Be³⁺ in an anisotropic trap, m = 2, odd in z: finding a lower bound with a short, complete proof

An electron moves at distance r from a charge 4 fixed at the origin, and at distance ρ from the z axis. A harmonic trap centred on the origin has frequency 0.08 along z and 0.25 across. E is the lowest level with angular momentum 2 about the z axis that is odd in z. In atomic units
  H = −∇²/2 + V, with V = −4/r + ρ²/32 + 2z²/625.
A large variational calculation gives a computed E, which guides the searches but is not used in the proofs. The task is to prove a lower bound without a basis set, and to find an upper bound.

The configurations are 0 ≤ ρ ≤ r, and V = −4/r + 2r²/625 + 561ρ²/20000. The lowest state is unique and has no nodes beyond those that its symmetry forces, so it is χ times a function of r and ρ, where χ = (x + iy)²z. As ∇²χ = 0, ∇²(χf) = χΔf, where Δf = ∇²f + 2∇χ·∇f/χ. Then
  |∇r|² = 1, |∇ρ|² = 1, ∇r·∇ρ = ρ/r, Δr = 8/r, Δρ = 5/ρ.

The local energy of φ = χ exp(−S) is
  W = Hφ/φ = V + ΔS/2 − |∇S|²/2.
For any state ψ of this form, integration by parts gives ⟨ψ|H − W|ψ⟩ = ∫|∇ψ − ψ∇φ/φ|²/2 ≥ 0, so E ≥ inf W (Barta's inequality). Here S must be finite inside the region. It may have cusps, but no kink across a surface, which would add a delta function to W. To be checked by hand, the proof must be short, so allow at most 15 terms in the numerator of W minus a constant, as one fraction in r and ρ. Limits are for ε → 0⁺. Proved bounds are rounded outwards.

A beam search adds simple terms to S one at a time, within that limit, with constants sized from the variational calculation. At each step it keeps up to three forms of S, judged by their gap to the computed E and the length of the numerator, and in all it tries about 50. The steps below retrace the start of the winning form, and show in hindsight that all but the last fall short of the final bound. Each new term is compared with others that are picked afterwards, from those that do clearly worse, or from the best few of those that are too long for the search.

Start with S = αr, for which
  W = 4(α − 1)/r − α²/2 + 2r²/625 + 561ρ²/20000.
A search over simple configurations finds one that bounds inf W from above.
  At r = 3, ρ = 1 (at 19° to the axis), W is W₁ = −α²/2 + 4α/3 − 76589/60000.
So inf W ≤ W₁, which is concave. Whatever the coefficients, that is at most −0.38.

Some candidates for a term βf, with all the coefficients optimized (computed):
  f | terms in the numerator | best β | inf W
  r²ρ²/(5 + r²) | 22 | 0.056 | −0.223
  ρ²/r | 7 | 0.13 | −0.327
  ρ² | 5 | 0.037 | −0.240
The winning form has f = ρ², for which Δf = 12, so that S = αr + βρ² and
  W = 4(α − 1)/r + 6β − α²/2 − 2αβρ²/r + 2r²/625 + (561 − 40000β²)ρ²/20000.
A search over simple configurations finds a few that bound inf W from above.
  At r = 3, ρ = 3 (perpendicular to the axis), W is W₁ = −α²/2 − 6αβ − 18β² + 4α/3 + 6β − 101/96.
  At r = 4, ρ = 1 (at 14° to the axis), W is W₂ = −α²/2 − αβ/2 − 2β² + α + 6β − 3683/4000.
So inf W ≤ 3W₁/4 + W₂/4 = −α²/2 − 37αβ/8 − 14β² + 5α/4 + 6β − 4077/4000, which is concave. Whatever the coefficients, that is at most −0.234.

Some candidates for a term γf, with all the coefficients optimized (computed):
  f | terms in the numerator | best γ | inf W
  (r² − ρ²)²/r² | 12 | −0.0026 | −0.234
  (r² − ρ²)/(3 + r) | 17 | 0.18 | −0.211
  ρ²/r | 9 | −0.057 | −0.220
  ρ²/(20 + r²) | 24 | −0.90 | −0.209
  ln(5 + r) | 10 | −1.8 | −0.230
The winning form has f = ρ²/r, for which Δf = 12/r − 10ρ²/r³, so that S = αr + βρ² + γρ²/r.
The winning form has two more terms, r² and ρ, which raise inf W to about −0.206 (computed). But no short proof is found beyond this step, so stop here.
This step's optimum has α ≈ 1.12, β ≈ 0.0556 and γ ≈ −0.0573. To leave room to round the coefficients, aim for E ≥ −0.224. The best bound proved along the way is E ≥ −0.207, with S = 413r/400 + 19ρ²/400 − 19ρ²/(400r) + 7r²/400 + ρ/50, but its proof is not short enough to check by hand.

Round the coefficients to fractions one at a time, optimizing the rest again. Repeat with larger denominators, and keep the shortest proof found. With S = 89r/80 + 11ρ²/200 − 11ρ²/(200r),
  ∂S/∂r = 89/80 + 11ρ²/(200r²)
  ∂S/∂ρ = 11ρ/100 − 11ρ/(100r)
  ΔS = 206/(25r) + 11ρ²/(20r³) + 33/50
Multiply W + 0.224 by D = 320000r⁴, which is positive, one part at a time:
  D(V + 0.224) = −1280000r³ + 71680r⁴ + 1024r⁶ + 8976r⁴ρ²
  DΔS/2 = 1318400r³ + 88000rρ² + 105600r⁴
  D|∇S|²/2 = (445r² + 22ρ²)² + 88ρ²(445r² + 22ρ²)(r − 1) + 1936r²ρ²(r − 1)²
    = 198025r⁴ − 17644r²ρ² − 1452ρ⁴ + 35288r³ρ² + 1936rρ⁴ + 1936r⁴ρ²
  N = D(W + 0.224) = 38400r³ + 88000rρ² − 20745r⁴ + 17644r²ρ² + 1452ρ⁴ − 35288r³ρ² − 1936rρ⁴ + 1024r⁶ + 7040r⁴ρ²
W is lowest near r = 2.6, ρ = 0.04, so try simple squares, including some that are small there, along with factors that can't be negative in any configuration, and choose among them by linear programming:
  N = (19 − 6r)²(53r³ + 240rρ² + 200r²ρ² + 8ρ⁴) + 4r³(75 + 16r)(8 − 3r)² + 384r²(2 − r)²(r² − ρ²) + 4(359ρ² + 28rρ² + 16r⁴ + 72r²ρ²)(r² − ρ²) + 67r³ + 1360rρ² + 107r⁴ + 264r²ρ² + 24r³ρ²
In the final forms, every term is a product of squares and of factors that are nonnegative in the allowed ranges, so W ≥ −0.224 everywhere, and E ≥ −0.224.

For an upper bound, try ψ = χP exp(−S), with S = αr and P a polynomial. With the parameters optimized (computed), a constant polynomial gives −0.1691.
For one more term in it, eight candidates are tried. The best, and a few of those that do clearly worse, would give:
  ρ²: −0.1845
  r⁴: −0.1756
  ρ⁴: −0.1784
  r³: −0.1799
  r: −0.1787
Keep ρ².
The other seven are tried for the next term, and are listed in the same way:
  r: −0.1874
  r² − ρ²: −0.1849
  ρ⁴: −0.1873
Keep r.

Take S = 3r/2 and P = 4 − ρ² + 7r. By the variational principle E ≤ ⟨WP² + |∇P|²/2⟩/⟨P²⟩, where ⟨X⟩ is the mean of X with weight |χ|² exp(−2S). Here
  W = V + ΔS/2 − |∇S|²/2 = 2/r − 9/8 + 2r²/625 + 561ρ²/20000
  P² = 16 + 56r + 49r² − 8ρ² − 14rρ² + ρ⁴
  |∇P|²/2 = 49/2 − 14ρ²/r + 2ρ²
Averaged over directions with weight |χ|², ρ² → 2r²/3, ρ⁴ → 16r⁴/33 and ρ⁶ → 160r⁶/429. The radial integral has the weight r⁸, with r from 0 to ∞. Every integrand is then a polynomial times an exponential, and ∫rⁿ exp(−kr) = n!/kⁿ⁺¹.
With the exact means, ⟨P²⟩ = 3146/9 and ⟨WP² + |∇P|²/2⟩ ≈ −65.490, which proves E ≤ −0.1873.

Together, −0.224 ≤ E ≤ −0.1873, a window of 0.0367.